Ground state of 16 particles with the Yukawa repulsion exp(−0.5r)/r in a 3D harmonic trap

16 identical classical particles move in 3 dimensions, each with the energy U = ρ²/2 at distance ρ from the centre. Each of the 120 pairs adds v = exp(−0.5r)/r, with r the straight-line distance. Enclose the lowest energy E₀ over all configurations.

Bounds, including the cost of any other n, are rounded outwards (lower ones down, upper ones up). Gaps come from the printed bounds, and shares of the gap are rounded so that they add up.

The tangent in r² at r = 2.24 gives v ≥ 0.30006 − 0.030772r² (rounded outwards). As Σ_pairs r² ≤ 16 Σρ², each particle is left with U − 0.492352ρ² ≥ 0, and E₀ ≥ 36.00.

The best of 600 numerical descents (point group D3), with its particles grouped by ρ, and with distances and energies from the unrounded positions:
particles | ρ | nearest r | ΣU | Σv within
1 | 0 | 1.648 | 0 | 0
15 | 1.65 to 1.67 | 1.39 to 1.56 | 20.7433 | 17.2451
Pairs between rows add 3.9272. The total, verified and rounded up, gives E₀ ≤ 41.916.

Let K(x, x′) = Σ_m K_m(ρ, ρ′) P_m(cos γ), with Legendre polynomials of the angle γ at the centre. If each K_m is a positive semidefinite form in a few functions of ρ, then Σ_ij K, with i = j included, is a sum of squares. Subtracting it and sharing the one-body terms among the pairs gives E₀ ≥ 120 min [v − 2K(x, x′) + W(x) + W(x′)] with W = [U − K(x, x)]/15. With functions adapted to the trial configuration above, a semidefinite program picks K at sampled positions, and the minimum is then bounded rigorously on small cells, and far out by the growth of U. Its dual, the relaxed optimum, is a pair distribution that no configuration need have. The table gives its (uncertified) particle count and mean ρ in zones cut midway between the rows above. Gaps are relative to 16a|v′(a)| = 8.97, with a = 1.48 the median nearest distance.
functions for m = 0, 1, … | relaxed optimum | lower bound | gap | seconds
3 1 1 | 0.76 at 0.32, 15.24 at 1.55 | 38.58 | 37% | 4.0
4 2 1 1 1 | 0.04 at 0.57, 15.96 at 1.55 | 40.917 | 11% | 4.3
4 3 2 2 1 1 1 | 0.97 at 0.02, 15.03 at 1.66 | 41.833 | 0.93% | 5.1
5 4 3 3 2 2 1 1 | 1.01 at 0.02, 14.99 at 1.66 | 41.849 | 0.75% | 5.2
6 4 4 3 3 2 2 1 1 1 1 0 1 | 1 at ≈0, 15 at 1.66 | 41.863 | 0.59% | 6.8

A harmonic costs nothing on a thin shell where its own sum vanishes. On the trial's largest row, the unrounded angles give Σ_ij P_m(cos γ) = 0, 0.03, 0.1, 0.43, 0.0002, 22.47, 58.68, 6.01, 2.04, 6.03, 9.77, 17.29 for m = 1 to 12. Of the best kernel's gap of 0.053 (with shares from unrounded values), 34% is the trial's Σ_ij K, led by m = 4 (18%), m = 3 (9%) and m = 2 (5%). Passing from sampled positions to whole cells loses 4%, and the rest is pairs above the minimum.

The number n of particles with ρ < 0.8125 is 1 in the trial and 1 in the best kernel's relaxed optimum. Once n is fixed, pairs with two, one or no particles there can have separate minima. For n = 1 a new kernel gives 15 × 0.353416 + 105 × 0.348213 ≥ 41.863. One more kernel is made for n = 0 and one for n = 2 to 16 together (19 s in all), and each n takes the best bound from any kernel, the earlier ones included:
n | E, at least
0 | 42.045
1 | 41.863
2 | 42.035
3 | 42.224
4 to 16 | 42.407
Every ground state thus has n = 1, and any other n costs at least 0.11 more. In all, 41.863 ≤ E₀ ≤ 41.916, a gap of 0.59% against the tangent's 66%.